The transverse-field Ising model on a 10-site fragment of the face-centred cubic lattice, at Γ = 2

With Pauli matrices on 10 sites, H = C − Γ Σ Xᵢ and C = Σ J ZᵢZⱼ over 20 bonds:
J = 1 on 1–2, 1–4, 1–5, 1–6, 1–7, 2–3, 2–6, 2–7, 4–5, 4–6, 4–8, 4–9, 5–7, 5–9, 6–7, 6–8, 6–9, 7–9, 8–9, 8–10
Bound the lowest energy E₀.

Bounds are rounded outwards (lower ones down, upper ones up), and the values g(b) are rounded down before they are summed. Errors come from the printed bounds.

C is least, −8, in 18 configurations, such as {2,4,7,8} down, which frustrates 1–5, 1–6, 2–7, 4–8, 5–9, 6–9. So −8 − 10×2 = −28 ≤ E₀ ≤ −20, the energy with every X = 1. Give each site half of its bonds' energy, of size at most ½Σ|J|. Xᵢ anticommutes with that, so E₀ ≥ −2×√(2² + 0.5²) − 3×√(2² + 2²) − 4×√(2² + 2.5²) − √(2² + 3²) ≥ −29.021. That ignores frustration. Sharing out only 0.4C, and bounding the rest by C's minimum, E₀ ≥ −0.6×8 − 2×√(2² + 0.2²) − 3×√(2² + 0.8²) − 4×√(2² + 1²) − √(2² + 1.2²) ≥ −26.559.

No off-diagonal element is positive, so E₀ ≥ min Hψ/ψ over configurations, for any ψ > 0 (Barta). Take ψ = r^(C/2) with r = 0.834. If flipping site i raises C by 2bᵢ, then Hψ/ψ = Σ g(bᵢ) with g(b) = −b/2 − 2×0.834ᵇ, which is at least −3.674 at b = 6, −3.307 at 5, −2.968 at 4, −2.661 at 3, −2.392 at 2, −2.168 at 1, −2 at 0, −1.899 at −1, −1.876 at −2, −1.948 at −3, −2.134 at −4, −2.457 at −5, −2.944 at −6. The worst configuration at each value of C:
C | configurations | down spins of the worst | Hψ/ψ
−8 | 18 | {2,4,7,8} | 2g(3) + 3g(2) + 4g(1) + g(0) ≥ −23.17
−6 | 88 | {1,3,7,8} | g(4) + 2g(3) + g(2) + 2g(1) + 2g(0) + 2g(−1) ≥ −22.816
−4 | 174 | {2,5,8} | 3g(4) + 2g(1) + 4g(−1) + g(−2) ≥ −22.712
−2 | 196 | {3,4,7} | 2g(5) + g(1) + 2g(0) + 3g(−1) + 2g(−2) ≥ −22.231
0 | 174 | {1,3,8} | g(5) + g(4) + 2g(1) + g(0) + g(−1) + 2g(−2) + 2g(−3) ≥ −22.158
2 | 148 | {3,5,8} | 2g(4) + 2g(1) + 2g(−1) + g(−2) + 2g(−3) + g(−4) ≥ −21.976
4 | 102 | {2,8} | 2g(4) + 2g(1) + g(−2) + 4g(−3) + g(−4) ≥ −22.074
6 | 56 | {1,2,4…8} | g(5) + 2g(1) + g(0) + 2g(−2) + 2g(−3) + g(−4) + g(−5) ≥ −21.882
8 | 30 | {1,3} | g(5) + g(1) + g(0) + g(−1) + g(−2) + 2g(−3) + 2g(−4) + g(−5) ≥ −21.871
10 | 16 | {3,8} | g(4) + 2g(1) + g(−2) + 2g(−3) + 2g(−4) + 2g(−5) ≥ −22.258
12 | 10 | {2} | g(4) + g(1) + g(−1) + 2g(−3) + 3g(−4) + 2g(−5) ≥ −22.247
14 | 4 | {2,3} | g(2) + 2g(−1) + 2g(−3) + 3g(−4) + 2g(−5) ≥ −21.402
16 | 2 | {1,2,4…9} | 2g(1) + 2g(−2) + g(−4) + 4g(−5) + g(−6) ≥ −22.994
18 | 4 | {3} | g(1) + g(−1) + g(−2) + 2g(−4) + 4g(−5) + g(−6) ≥ −22.983
20 | 2 | {} | 2g(−1) + 3g(−4) + 4g(−5) + g(−6) ≥ −22.972
So Barta's bound is E₀ ≥ −23.17.

The eigenvector certifies −21.80073 ≤ E₀ ≤ −21.80072. It has mean X ≈ 0.93, and weight ≈ 0.081 on the 18 minima of C. Optimized Barta and Rayleigh bounds, with sizes counted after symmetry, and errors from that upper end relative to the 1.80072 that it gains below −20:
  log ψ ∝ C (1 parameter): −23.146 (75%) and −21.763 (2.1%)
  a weight per bond (7 parameters): −22.771 (54%) and −21.769 (1.8%)
  + ZᵢZⱼ at distance 2 (14 parameters, 0.1 s): −22.019 (12%) and −21.7994 (0.073%)
  + all ZᵢZⱼ (18 parameters): −21.971 (9.5%) and −21.7996 (0.062%)
  + any function of each bᵢ (29 parameters, 0.1 s): −21.842 (2.3%) and −21.80065 (<0.01%)
Minimizing ⟨H⟩ subject only to ⟨O†O⟩ ≥ 0 needs no enumeration. It gives −21.899 (5.5%; 59 moments) with O spanned by 1 and single Paulis, −21.899 (5.5%; 137 moments) with bond ZZ too and −21.8030 (0.13%; 830 moments, 2 s) with all bond strings.

The two simple lower bounds at other fields, each retuned, with wC shared out among the sites and the rest bounded by C's minimum:
Γ | w | anticommutation ≥ | r | Barta ≥ | E₀ ≤
0.25 | 0.05 | −10.32 | 0.583 | −9.19 | −8.44
1 | 0.2 | −17.28 | 0.751 | −14.55 | −12.96
3 | 0.55 | −35.84 | 0.8746 | −32.40 | −31.30
10 | 1 | −102.30 | 0.9544 | −100.89 | −100.45